Moment hierarchy for the spin-1/2 XXZ model in a field on the bond-decorated dice lattice, J = (1, 1), Δ = 1.5, h = 1.2

Spins 1/2 with Pauli matrices X, Y, Z sit on the infinite dice lattice with an extra site on every bond. Its 2D cell has nine sites (A, B1, B2, C1 to C6), and C1(1,0) is C1 shifted by (1,0) cells. Each cell's twelve bonds form two symmetry classes:
class 1, J₁ = 1: B1–C1, B1–C2, B1–C3, B2–C4, B2–C5, B2–C6 (making three-arm stars)
class 2, J₂ = 1: A–C1(1,0), A–C2, A–C3(0,1), A–C4, A–C5(1,−1), A–C6(1,0) (making six-arm stars)
H = Σ J (XᵢXⱼ + YᵢYⱼ + Δ ZᵢZⱼ) − h Σ Zᵢ counts each bond once, with Δ = 1.5 and h = 1.2. Bound the ground-state energy per site, e.

Bounds and proved ranges are rounded outwards (lower ends down, upper ends up), and the levels in the term-by-term sum down. Gaps and percentages come from the printed numbers.

Let t₁, t₂ be the means of ⟨XX + YY⟩ over each class, z₁, z₂ those of ⟨ZZ⟩ over each class and m(A), m(B), m(C) those of ⟨Z⟩ over each letter's sites. Then e = (2/3)t₁ + (2/3)t₂ + z₁ + z₂ − (2/15)m(A) − (4/15)m(B) − 0.8 m(C). Averaged over spin rotations about z, a bond has ⟨XX⟩ = ⟨YY⟩ = t/2. Let each bond take the field 0.2 |J| from an A site, 0.4 |J| from a B site and 0.6 |J| from a C site. One bond splits into blocks with ZZ = −1 and 1, with levels −1.5 ± √4.04, 0.5, 2.5 in class 1; −1.5 ± √4.16, 0.7, 2.3 in class 2. Term by term, e ≥ −(2/3) × 3.51 − (2/3) × 3.5397 = −4.6998.

Any state bounds e from above. These repeat a unit along the given cell vectors, perhaps with commuting or disjoint gates on top, so that interval arithmetic can evaluate them on the infinite lattice.
optimized unit | repeated by | e ≤
nine unentangled spins | (1,0) (0,1) | −2.4 + 10⁻⁶
nine spins with 12 commuting gates exp(−iθSᶻSᶻ), one a bond, in local axes | (1,0) (0,1) | −2.7814
one 15-site and one 12-site cluster | (1,0) (1,−3) | −2.7119
one 16-site and one 11-site cluster joined by five 4-site and one 3-site gate | (1,1) (1,−2) | −2.8049

The matrix ⟨P†Q⟩ over any list of operators is positive semidefinite in every state. A ground state averaged over symmetries keeps its energy, so entries can be equated under translations and 12 point operations, and many vanish or coincide by spin symmetries and time reversal. Optimizing over the remaining entries, or moments, is a semidefinite program, whose dual certificate is verified in interval arithmetic. Lists are centred on A, B1 and C1, with 1 included, and reach is the sum of an operator's sites' distances from the centre, in bonds. For example, with A, C2, C4, C1(1,0) as sites 0 to 3, the matrix's real part includes
P \ Q | X₀ | X₁ | X₂ | iZ₀Y₂ | iZ₀Y₃
X₀ | 1 | (1/2)t₂ | (1/2)t₂ | (1/2)t₂ | (1/2)t₂
X₁ | (1/2)t₂ | 1 | ⟨X₁X₂⟩ | 0 | 0
X₂ | (1/2)t₂ | ⟨X₁X₂⟩ | 1 | −z₂ | 0
iZ₀Y₂ | (1/2)t₂ | 0 | −z₂ | 1 | ⟨Y₂Y₃⟩
iZ₀Y₃ | (1/2)t₂ | 0 | 0 | ⟨Y₂Y₃⟩ | 1

rung | operators added (how many at each centre) | moments | e ≥ | relative gap to −2.8049 | seconds
1 | X, Y, Z to reach 1 (21+12+9); H's own bond strings to reach 1 (18+9+6) | 28 | −2.9666 | 5.8% | <0.1
2 | X, Y, Z to reach 3 (75+66+51); H's own bond strings to reach 5 (72+63+48) | 386 | −2.9625 | 5.6% | 0.4
3 | other Pauli strings on bonds to reach 3 (72+36+54) | 537 | −2.8183 | 0.48% | 0.8
4 | products of spins two steps apart to reach 2 (189+54+72) | 1239 | −2.8121 | 0.26% | 3
5 | X, Y, Z to reach 4 (93+102+105); other Pauli strings on bonds to reach 7 (216+216+216); three-spin products to reach 2 (405+81+27) | 4355 | −2.8084 | 0.12% | 43
Three-spin products live on connected triples.

Starting from rung 4's −2.8121, each group of operators is either dropped or extended by one shell, and the extensions' gains were used to choose rung 5:
operators | e ≥ if dropped | next reach (how many) | moments | e ≥ if extended
X, Y, Z | −2.8246 | 4 (93+102+105) | 1523 | −2.8119
H's own bond strings | −2.8136 | 7 (108+108+108) | 1681 | −2.8121
other Pauli strings on bonds | −2.8307 | 5 (144+126+96) | 1621 | −2.8107
products of spins two steps apart | −2.8183 | 4 (297+189+234) | 2541 | −2.8114
three-spin products | absent | 2 (405+81+27) | 1884 | −2.8102
Dropping other Pauli strings on bonds costs most, 0.0186 or 258% of that rung's gap. Of the extensions that were run, that of three-spin products gains most, 0.0019 or 26% of that rung's gap.

Rung 5 raises the −4.6998 found by hand to −2.8084, with a separate certificate that isn't printed. So −2.8084 ≤ e ≤ −2.8049, which is 0.4049 to 0.4084 below the unentangled state's −2.4. Diagonalizing 9 sites with periods (1,0) (0,1) gives an uncertified −2.8371, which the lower bound rules out for the infinite lattice. Minimizing and maximizing a mean under rung 4 and e ≤ −2.8049 bounds it too.
symmetry-averaged mean | rung 5, uncertified | best trial state | proved range
t₁ | −0.723 | −0.713 | −0.827 to −0.630
t₂ | −0.412 | −0.400 | −0.507 to −0.338
z₁ | −0.832 | −0.837 | not run
z₂ | −0.820 | −0.826 | not run
m(A) | −0.855 | −0.866 | not run
m(B) | −0.773 | −0.783 | not run
m(C) | 0.900 | 0.905 | 0.852 to 0.923
XX on A–B1 (2 steps) | 0.044 | not run | 0.025 to 0.083
XX on A–C1 (3 steps) | −0.017 | not run | −0.065 to 0.021
XX on A–A(1,0) (4 steps) | 0.009 | not run | −0.052 to 0.088

At other values of h, rung 4 and a state with commuting gates, its repeating unit and angles chosen afresh for each row, give these bounds, beside some of the rung's uncertified means:
h | e ≥ | e ≤ | relative gap | m(A) | m(B) | m(C) | XX on A–B1
0.45 | −2.5637 | −2.5332 | 1.2% | −0.83 | −0.75 | 0.88 | 0.05
0.7 | −2.6461 | −2.6159 | 1.2% | −0.84 | −0.76 | 0.89 | 0.05
0.95 | −2.7290 | −2.6987 | 1.1% | −0.84 | −0.76 | 0.89 | 0.05
1.45 | −2.8953 | −2.8642 | 1.1% | −0.84 | −0.76 | 0.89 | 0.05
1.7 | −2.9786 | −2.9470 | 1.1% | −0.84 | −0.76 | 0.89 | 0.05
2.2 | −3.1453 | −3.1126 | 1.1% | −0.84 | −0.76 | 0.89 | 0.05